Temple and Lehmann bounds for a sum of two powers in the s wave

In the continuum in three dimensions, H = −∇² + V(r) (ħ = 1, mass ½), with V(r) = r^(3/2) − 4/r. Bound the lowest level E with ℓ = 0, using N-term polynomials in r times r e^(−2r) or in r² times r e^(−1.5r²) as reduced radial functions. Errors are relative to the kinetic energy.

Bounds are rounded outwards (lower ones down, upper ones up), and Temple's parameter ρ is rounded down. Errors and the gap come from the printed numbers.

Temple's bound, E ≥ ⟨H⟩ − σ²/(ρ − ⟨H⟩) with σ² = ⟨H²⟩ − ⟨H⟩², follows from (H − E)(H − ρ) ≥ 0. It needs a ρ above ⟨H⟩ and no higher than the rest of this sector's spectrum. Interval arithmetic shows V ≥ 3.38 − 6.48/r. That Coulomb potential, a constant plus −b/r with b = 6.48, adds −b²/(2n + 2)² to that constant for n nodes. It therefore has its second level at 3.38 − (6.48/4)² ≈ 0.7556, so take ρ = 0.7556. For reference, node counting gives −3.34886176 < E < −3.34886175, with a kinetic energy near 4.84. The tables give the N-term Ritz upper bound, that state's variance and Temple bound, and Lehmann's lower bound. Brackets give errors from the middle of the node count's interval.

For u = r e^(−2r), Hu/u = r^(3/2) − 4. ⟨r^(3/2)⟩ = 105√π/256 ≈ 0.726983, so ⟨H⟩ ≈ −3.273017. The square is 16 − 8r^(3/2) + r³, so ⟨H²⟩ ≈ 16.0000 − 5.8159 + 0.9375 ≈ 11.1216 and σ² ≈ 0.4090. Temple subtracts 0.4090/4.029 ≈ 0.1015.
With u normalized and ru added, the matrices of 1, H and H² are S ≈ [[1, 0.75], [0.75, 0.75]], H ≈ [[−3.27302, −2.18214], [−2.18214, −0.875448]] and G ≈ [[11.1216, 8.10966], [8.10966, 17.0994]]. From the unrounded entries, Ritz's equation is λ² + 0.303972λ − 10.1141 ≈ 0. Lehmann's bound, the best Temple bound in the span, is the root below ρ of det(G − ρH − λ(H − ρS)), here λ² − 21.4790λ − 83.7361 ≈ 0.
N | Ritz | its σ² | its Temple bound | Lehmann
1 | −3.273 (1.6%) | 0.409 | −3.375 (0.54%) | −3.375 (0.54%)
2 | −3.335 (0.29%) | 0.579 | −3.48 (2.7%) | −3.370 (0.44%)
3 | −3.3469 (0.041%) | 0.0497 | −3.360 (0.23%) | −3.3519 (0.063%)
4 | −3.348794 (0.0014%) | 0.00979 | −3.3512 (0.048%) | −3.34943 (0.012%)
6 | −3.3488566 (0.00011%) | 0.000268 | −3.348922 (0.0012%) | −3.348882 (0.00042%)
8 | −3.34886155 (4.2×10⁻⁶%) | 0.0000242 | −3.3488675 (0.00012%) | −3.3488630 (0.000026%)
At N = 8 (90 ms), the Ritz state's innermost 1% of probability carries 75% of σ², and its outermost 1% carries 10%. The node count's ρ = 2.04 would take Lehmann's bound to −3.34886249 (0.000015%).

For u = r e^(−1.5r²), Hu/u = −4/r + 9 + r^(3/2) − 9r². ⟨1/r⟩ = 2√3/√π ≈ 1.95441, ⟨r^(3/2)⟩ ≈ 0.560848 and ⟨r²⟩ = 1/2 = 0.5, so ⟨H⟩ ≈ −2.75679. The square is 16/r² − 72/r + 81 − 8√r + 72r + 18r^(3/2) − 162r² + r³ − 18r^(7/2) + 81r⁴, so ⟨H²⟩ ≈ 96.000 − 140.718 + 81.000 − 6.304 + 46.906 + 10.095 − 81.000 + 0.434 − 7.571 + 33.750 ≈ 32.59 and σ² ≈ 24.99. Temple subtracts 24.99/3.512 ≈ 7.116.
Adding r²u gives S ≈ [[1, 0.5], [0.5, 0.416667]], H ≈ [[−2.75679, −1.43524], [−1.43524, 0.0934357]] and G ≈ [[32.5925, 8.18362], [8.18362, 11.3185]]. From the unrounded entries, Ritz's equation is λ² − 2.28010λ − 13.9050 ≈ 0. Lehmann's is λ² − 5.41028λ − 121.191 ≈ 0.
N | Ritz | its σ² | its Temple bound | Lehmann
1 | −2.75 (12%) | 24.99 | −9.88 (135%) | −9.88 (135%)
2 | −2.759 (12%) | 24.28 | −9.67 (131%) | −8.64 (109%)
3 | −3.109 (5.0%) | 22.26 | −8.87 (114%) | −6.82 (72%)
4 | −3.12 (4.7%) | 22.9 | −9.03 (117%) | −6.59 (67%)
6 | −3.21 (2.9%) | 22.26 | −8.83 (113%) | −6.00 (55%)
8 | −3.256 (1.9%) | 21.54 | −8.63 (109%) | −5.77 (50%)
At N = 8 (0.1 s), the Ritz state's innermost 1% of probability carries 83% of σ², and its outermost 1% carries 1%.

With ρ = 0.7556, the tables give at best −3.3488630 ≤ E ≤ −3.34886155, a gap of 0.000030%.